The best shape of cluster for the t–J model on the diamond chain at n = 5/6

Spin-½ electrons move on an infinite one-dimensional lattice with sites A, B and C in each cell, and the operators c are projected so that no site is doubly occupied. Each cell's bonds, with the far end's cell offset in brackets, are A–B, A–C, B–A(1), C–A(1). Coordination numbers are 4 for A, and 2 for B and C.

  H = Σ_bonds [−t T_ij + J(S_i·S_j − (1/4) n_i n_j)],

with T_ij = Σ_σ (c†_iσ c_jσ + h.c.), n_i = n_i↑ + n_i↓ and S_i the spin at i. Here t = 1 and J = 1. There are n = 5/6 electrons per site, or 5/2 per cell, and e is the ground-state energy per site.

Which of these clusters of eight sites gives the highest lower bound on e? Sites are named by position, so B1 is site B of cell 1.
  (a) A0 B0 A1 B1 A2 B2 A3 B3
  (b) B0 C0 A1 B1 A2 B2 A3 B3
  (c) A0 B0 C0 A1 B1 A2 B2 A3
  (d) B0 A1 B1 C1 A2 B2 A3 B3
  (e) A0 B0 A1 B1 C1 A2 B2 A3
  (f) A0 B0 C0 A1 B1 A2 B2 C2
  (g) A0 B0 A1 B1 C1 A2 B2 C2
  (h) B0 C0 A1 B1 C1 A2 B2 C2
  (i) A0 B0 C0 A1 B1 C1 A2 B2

Bounds are rounded outwards (lower ones down, upper ones up). Gaps come from the printed numbers.

Averaging a ground state over the lattice's symmetries keeps its energy and gives equivalent terms equal means. The equivalent sites are B ~ C. So if a cluster operator h has the same total coefficient, for each type of term, as one cell of H − μ Σ n_i, then 3e − 2.5μ = ⟨h⟩, which is at least the lowest level λ of h over all sectors of particle number and Sᶻ. Each bound has its own best μ, and a cluster's means refer to a mixture of the lowest states of h with the right density. A cell has four bonds, so with the sites numbered as listed, equal weights are:
cluster | bonds | shape | weight of a bond | of a site (A, B)
(a) | 12 23 34 45 56 67 78 | path | 4/7 | 1/4, 1/2
(b) | 13 23 34 45 56 67 78 | tree | 4/7 | 1/3, 2/5
(c) | 12 13 24 34 45 56 67 78 | 4-ring, four dangling sites | 1/2 | 1/4, 1/2
(d) | 12 23 24 35 45 56 67 78 | 4-ring, four dangling sites | 1/2 | 1/3, 2/5
(e) | 12 23 34 35 46 56 67 78 | 4-ring, four dangling sites | 1/2 | 1/4, 1/2
(f) | 12 13 24 34 45 56 67 68 | 4-ring, four dangling sites | 1/2 | 1/3, 2/5
(g) | 12 23 34 35 46 56 67 68 | 4-ring, four dangling sites | 1/2 | 1/3, 2/5
(h) | 13 23 34 35 46 56 67 68 | 4-ring, four dangling sites | 1/2 | 1/2, 1/3
(i) | 12 13 24 34 45 46 57 67 78 | two 4-rings, one dangling site | 4/9 | 1/3, 2/5

Upper bounds come from trial states. Uncorrelated sites, filled at random, have energy −25/108. A Fermi sea with one fixed spin direction on each site in a doubled cell (a net spin of 0.08 per site, densities that differ by up to 0.73 on equivalent sites) gives e ≤ −0.6417. Matrix-product states of bond dimension 16, 40 and 100 give e ≤ −0.8560, −0.8577 and −0.8588. Large domains of trial states with densities 2/3 and 1 give e ≤ −0.8620. A gap is the distance from a lower bound to −0.8620, relative to the energy −25/108 + 0.8620 ≈ 0.6305 gained over the uncorrelated sites.

Each bound is at its best μ. N lists the particle numbers in one optimal mixture, with uncertified probabilities.
cluster | equal weights | optimized weights | gap | N | seconds
(a) | −1.0983 | −1.0756 | 34% | 6 (0.37), 7 (0.63) | 0.6
(b) | −1.0674 | −1.0077 | 23% | 6 (0.34), 7 (0.66) | 1
(c) | −1.0271 | −0.9499 | 14% | 4 (0.01), 5 (0.15), 6 (0.26), 7 (0.32), 8 (0.26) | 1
(d) | −1.0055 | −0.9399 | 12% | 4 (0.026), 5 (0.151), 6 (0.158), 7 (0.460), 8 (0.205) | 0.8
(e) | −1.0173 | −0.9390 | 12% | 5 (0.20), 6 (0.13), 7 (0.46), 8 (0.21) | 0.5
(f) | −0.9964 | −0.9455 | 13% | 6 (0.53), 7 (0.27), 8 (0.20) | 0.6
(g) | −0.9639 | −0.8993 | 5.9% | 4 (0.017), 5 (0.047), 6 (0.253), 7 (0.627), 8 (0.056) | 0.6
(h) | −0.9021 | −0.8851 | 3.7% | 5 (0.09), 6 (0.13), 7 (0.78) | 0.3
(i) | −0.9421 | −0.8884 | 4.2% | 4 (0.03), 5 (0.16), 7 (0.75), 8 (0.06) | 0.6

Cluster (h) is best either way. More bonds do not settle it: (i) has 9, against 8 in (h). Reweighting helps (e) most, by 0.0783.

The weights of (a), at μ = 0.61, round to
  h = −0.27 T_12 − 0.54 T_23 − 0.78 T_34 − 0.86 T_45 − 0.78 T_56 − 0.53 T_67 − 0.24 T_78 + 0.18 S_1·S_2 + 0.53 S_2·S_3 + 0.82 S_3·S_4 + 0.93 S_4·S_5 + 0.83 S_5·S_6 + 0.51 S_6·S_7 + 0.2 S_7·S_8 − 0.12 n_2 n_3 − 0.21 n_3 n_4 − 0.3 n_4 n_5 − 0.23 n_5 n_6 − 0.1 n_6 n_7 − 0.04 n_7 n_8 − 0.14 n_1 − 0.19 n_3 − 0.09 n_5 − 0.19 n_7 − 0.35 n_2 − 0.37 n_4 − 0.38 n_6 − 0.12 n_8.
With 0, 1, 2, … electrons the lowest levels are about 0.00, −1.64, −2.91, −3.73, −4.31, −4.60, −4.751, −4.752, −4.66. The proved minimum gives e ≥ [−4.7521 + 0.61 × 2.5]/3 = −1.0757. A separate certificate, not shown, has less rounded coefficients, and its own minimum over all particle numbers gives −1.0756.

The weights of (i), at μ = 0.31, round to
  h = −0.52(T_12 + T_13)/2 − 1.37(T_24 + T_34)/2 − 1.45(T_45 + T_46)/2 − 0.63(T_57 + T_67)/2 − 0.03 T_78 + 0.21(S_1·S_2 + S_1·S_3)/2 + 1.68(S_2·S_4 + S_3·S_4)/2 + 1.71(S_4·S_5 + S_4·S_6)/2 + 0.33(S_5·S_7 + S_6·S_7)/2 + 0.07 S_7·S_8 − 0.07(n_1 n_2 + n_1 n_3)/2 − 0.36(n_2 n_4 + n_3 n_4)/2 − 0.4(n_4 n_5 + n_4 n_6)/2 − 0.13(n_5 n_7 + n_6 n_7)/2 − 0.04 n_7 n_8 − 0.21 n_1 + 0.04 n_4 − 0.14 n_7 − 0.33(n_2 + n_3)/2 − 0.32(n_5 + n_6)/2 + 0.03 n_8.
The levels are about 0.00, −1.54, −2.62, −3.11, −3.440, −3.438, −3.433, −3.442, −3.439. The proved minimum gives e ≥ [−3.4425 + 0.31 × 2.5]/3 ≥ −0.8892. A separate certificate with less rounded coefficients gives −0.8884.

For (h), at μ = 0.28, h is the sum over rows of the coefficient times the average of the operators.
operators | equal share | mean at equal shares (uncertified) | optimized coefficient, rounded
T_ij, total −4:
  T_13, T_23, T_67, T_68 | 1/2 | 0.32 | −1.06
  T_34, T_35, T_46, T_56 | 1/2 | 0.30 | −2.94
S_i·S_j, total 4:
  S_1·S_3, S_2·S_3, S_6·S_7, S_6·S_8 | 1/2 | −0.24 | 1.67
  S_3·S_4, S_3·S_5, S_4·S_6, S_5·S_6 | 1/2 | −0.17 | 2.33
n_i n_j, total −1:
  n_1 n_3, n_2 n_3, n_6 n_7, n_6 n_8 | 1/2 | 0.66 | 0
  n_3 n_4, n_3 n_5, n_4 n_6, n_5 n_6 | 1/2 | 0.62 | −1
n_i on B and C, total −0.56:
  n_1, n_2, n_7, n_8 | 2/3 | 0.87 | −0.14
  n_4, n_5 | 1/3 | 0.82 | −0.42
The terms that leave no choice add −0.28(n_3 + n_6)/2.
The levels are about 0.00, −1.69, −2.90, −3.15, −3.343, −3.353, −3.354, −3.356, −3.323. The proved minimum gives e ≥ [−3.3557 + 0.28 × 2.5]/3 ≥ −0.8853. A separate certificate with less rounded coefficients gives −0.8851. Equal weights let ⟨S_3·S_4⟩ exceed ⟨S_1·S_3⟩ by 0.07, and the optimum brings both to about −0.23.

The gap 0.0231 of (h) splits among the terms of H by the difference of their uncertified means:
term | coefficient per site | mean in the bound | in the best trial state | part of the gap
T_ij | −4/3 | 0.2691 | 0.2414 | 0.037
S_i·S_j | 4/3 | −0.2281 | −0.2324 | −0.006
n_i n_j | −1/3 | 0.6668 | 0.6909 | −0.008

Two shapes can share H, each adding its own λ. Pairing (h) with (a), (b), (c), (d), (e), (f), (g) or (i) gains nothing at this precision.

Result: −0.8851 ≤ e ≤ −0.8620, a gap of 3.7%. The lower bound comes from the separate certificate for cluster (h). The best single-domain mean-field energy found, −0.6417, is too high by 0.2203 to 0.2434.

With J tripled, the optimized bounds become (a) −2.4117, (b) −2.3164, (c) −2.2829, (d) −2.2509, (e) −2.2501, (f) −2.2483, (g) −2.1435, (h) −2.1250 and (i) −2.1345, so the lead is unchanged.